Width of the third band of the optical superlattice 5 cos 2x + 8 cos 10x

An atom on the infinite line has H = −d²/dx² + V with V = 5 cos 2x + 8 cos 10x, of period π, in recoil units. Bound the width of band 3, counting the lowest as 1.

Bounds are rounded outwards (lower ones down, upper ones up). Percentages, and bounds on the width for this V, come from the printed numbers.

V is even, so by Floquet theory gap n lies between the levels aₙ and bₙ that grow out of cos nx and sin nx. Band 3 runs from max(a₂, b₂) to min(a₃, b₃), and bounding all four as below shows that these are a₂ and b₃. Adding the amplitudes gives V ≥ v = −13.

a₂ is the second level among 1, cos 2x, cos 4x, …, where
V × 1 = 5 cos 2x + 8 cos 10x
V cos 2x = 2.5 + 2.5 cos 4x + 4 cos 8x + 4 cos 12x
V cos 4x = 2.5 cos 2x + 6.5 cos 6x + 4 cos 14x
V cos 6x = 6.5 cos 4x + 2.5 cos 8x + 4 cos 16x
V cos 8x = 4 cos 2x + 2.5 cos 6x + 2.5 cos 10x + 4 cos 18x
Twice the mean of f(H − E)g, for f and g up to cos 8x, is the matrix

  [−2E, 5, 0, 0, 0]
  [5, 4 − E, 2.5, 0, 4]
  [0, 2.5, 16 − E, 6.5, 0]
  [0, 0, 6.5, 36 − E, 2.5]
  [0, 4, 0, 2.5, 64 − E]

At E = 5.37 its pivots in Gaussian elimination (exact in sign) are −10.7, 0.958, 4.10, 20.3 and −2.46. As two are negative, min–max gives a₂ < 5.37. On the omitted waves H − E ≥ q² + v − E, where q ≥ 10 is the wave number. So the Schur complement is at least the matrix minus Σ uuᵀ/(q² + v − E), with u each wave's column of couplings. For the lower bound take E = 5.17:

omitted | u | denominator
cos 10x | (8, 0, 0, 0, 2.5) | 100 − 13 − 5.17 = 81.83
cos 12x | (0, 4, 0, 0, 0) | 144 − 13 − 5.17 = 125.83
cos 14x | (0, 0, 4, 0, 0) | 196 − 13 − 5.17 = 177.83
cos 16x | (0, 0, 0, 4, 0) | 256 − 13 − 5.17 = 237.83
cos 18x | (0, 0, 0, 0, 4) | 324 − 13 − 5.17 = 305.83

The entries that change are
(1, 1): −10.34 − 64/81.83 ≈ −11.122109
(1, 5): 0 − 20/81.83 ≈ −0.244409
(2, 2): −1.17 − 16/125.83 ≈ −1.297156
(3, 3): 10.83 − 16/177.83 ≈ 10.740026
(4, 4): 30.83 − 16/237.83 ≈ 30.762725
(5, 5): 58.83 − 6.25/81.83 − 16/305.83 ≈ 58.701305

The pivots become −11.1, 0.951, 4.17, 20.6 and 1.13. As only one is negative, a₂ ≥ 5.17.

b₃ is the second level among sin x, sin 3x, sin 5x, …, where
V sin x = −2.5 sin x + 2.5 sin 3x − 4 sin 9x + 4 sin 11x
V sin 3x = 2.5 sin x + 2.5 sin 5x − 4 sin 7x + 4 sin 13x
V sin 5x = 2.5 sin 3x − 4 sin 5x + 2.5 sin 7x + 4 sin 15x
V sin 7x = −4 sin 3x + 2.5 sin 5x + 2.5 sin 9x + 4 sin 17x
V sin 9x = −4 sin x + 2.5 sin 7x + 2.5 sin 11x + 4 sin 19x
Up to sin 9x the matrix is

  [−1.5 − E, 2.5, 0, 0, −4]
  [2.5, 9 − E, 2.5, −4, 0]
  [0, 2.5, 21 − E, 2.5, 0]
  [0, −4, 2.5, 49 − E, 2.5]
  [−4, 0, 0, 2.5, 81 − E]

At E = 8.6 its pivots are −10.1, 1.02, 6.27, 0.488 and −5.71. As two are negative, b₃ < 8.6. For the lower bound take E = 8.48:

omitted | u | denominator
sin 11x | (4, 0, 0, 0, 2.5) | 121 − 13 − 8.48 = 99.52
sin 13x | (0, 4, 0, 0, 0) | 169 − 13 − 8.48 = 147.52
sin 15x | (0, 0, 4, 0, 0) | 225 − 13 − 8.48 = 203.52
sin 17x | (0, 0, 0, 4, 0) | 289 − 13 − 8.48 = 267.52
sin 19x | (0, 0, 0, 0, 4) | 361 − 13 − 8.48 = 339.52

The entries that change are
(1, 1): −9.98 − 16/99.52 ≈ −10.14077
(1, 5): −4 − 10/99.52 ≈ −4.10048
(2, 2): 0.52 − 16/147.52 ≈ 0.41154
(3, 3): 12.52 − 16/203.52 ≈ 12.44138
(4, 4): 40.52 − 16/267.52 ≈ 40.46019
(5, 5): 72.52 − 6.25/99.52 − 16/339.52 ≈ 72.41007

The pivots become −10.1, 1.03, 6.36, 1.38 and 44.7. As only one is negative, b₃ ≥ 8.48.

So 3.11 ≤ b₃ − a₂ ≤ 3.43. With other numbers of waves in each sector:

waves | a₂ | b₃ | uncertainty/width | time
2 | [2.0, 6.1] | [7.5, 9.6] | 188% | 3 ms
3 | [5.07, 5.63] | [8.26, 9.07] | 41% | 2 ms
4 | [5.10, 5.56] | [8.48, 8.61] | 18% | 2 ms
5 | [5.17, 5.37] | [8.48, 8.60] | 9.7% | 2 ms
6 | [5.190, 5.278] | [8.491, 8.592] | 5.7% | 2 ms
7 | [5.1977, 5.2032] | [8.4990, 8.5038] | 0.31% | 2 ms
8 | [5.19804, 5.19847] | [8.49928, 8.50002] | 0.035% | 2 ms
9 | [5.19804, 5.19828] | [8.499318, 8.499342] | 0.0080% | 3 ms
10 | [5.198056, 5.198110] | [8.499318, 8.499339] | 0.0023% | 3 ms
11 | [5.198057, 5.198077] | [8.499318, 8.499337] | 0.0012% | 6 ms
12 | [5.19805788, 5.19805867] | [8.49931906, 8.49931961] | 4.1×10⁻⁵% | 3 ms

The width therefore lies in [3.30126039, 3.30126173], about 66% of the free value 9 − 4.

A band's Wannier function is centred on x = 0 if its two edges have the same parity, and on π/2 otherwise (Kohn, Zak). Certified with up to 24 waves, and rounded outwards:

band | bottom | top | centre
1 | a₀ ≥ −2.494 | b₁ ≤ −2.419 | π/2
2 | a₁ ≥ 2.154 | b₂ ≤ 3.128 | π/2
3 | a₂ ≥ 5.198 | b₃ ≤ 8.500 | π/2
4 | a₃ ≥ 9.268 | a₄ ≤ 14.568 | 0
5 | b₄ ≥ 16.292 | b₅ ≤ 21.337 | 0

Changing one amplitude:

amplitude of cos 10x | width of band 3
−8 | [3.57, 3.58]
0 | [3.57, 3.58]
4 | [3.47, 3.48]
8 | [3.30, 3.31]
16 | [2.80, 2.81]
24 | [2.18, 2.19]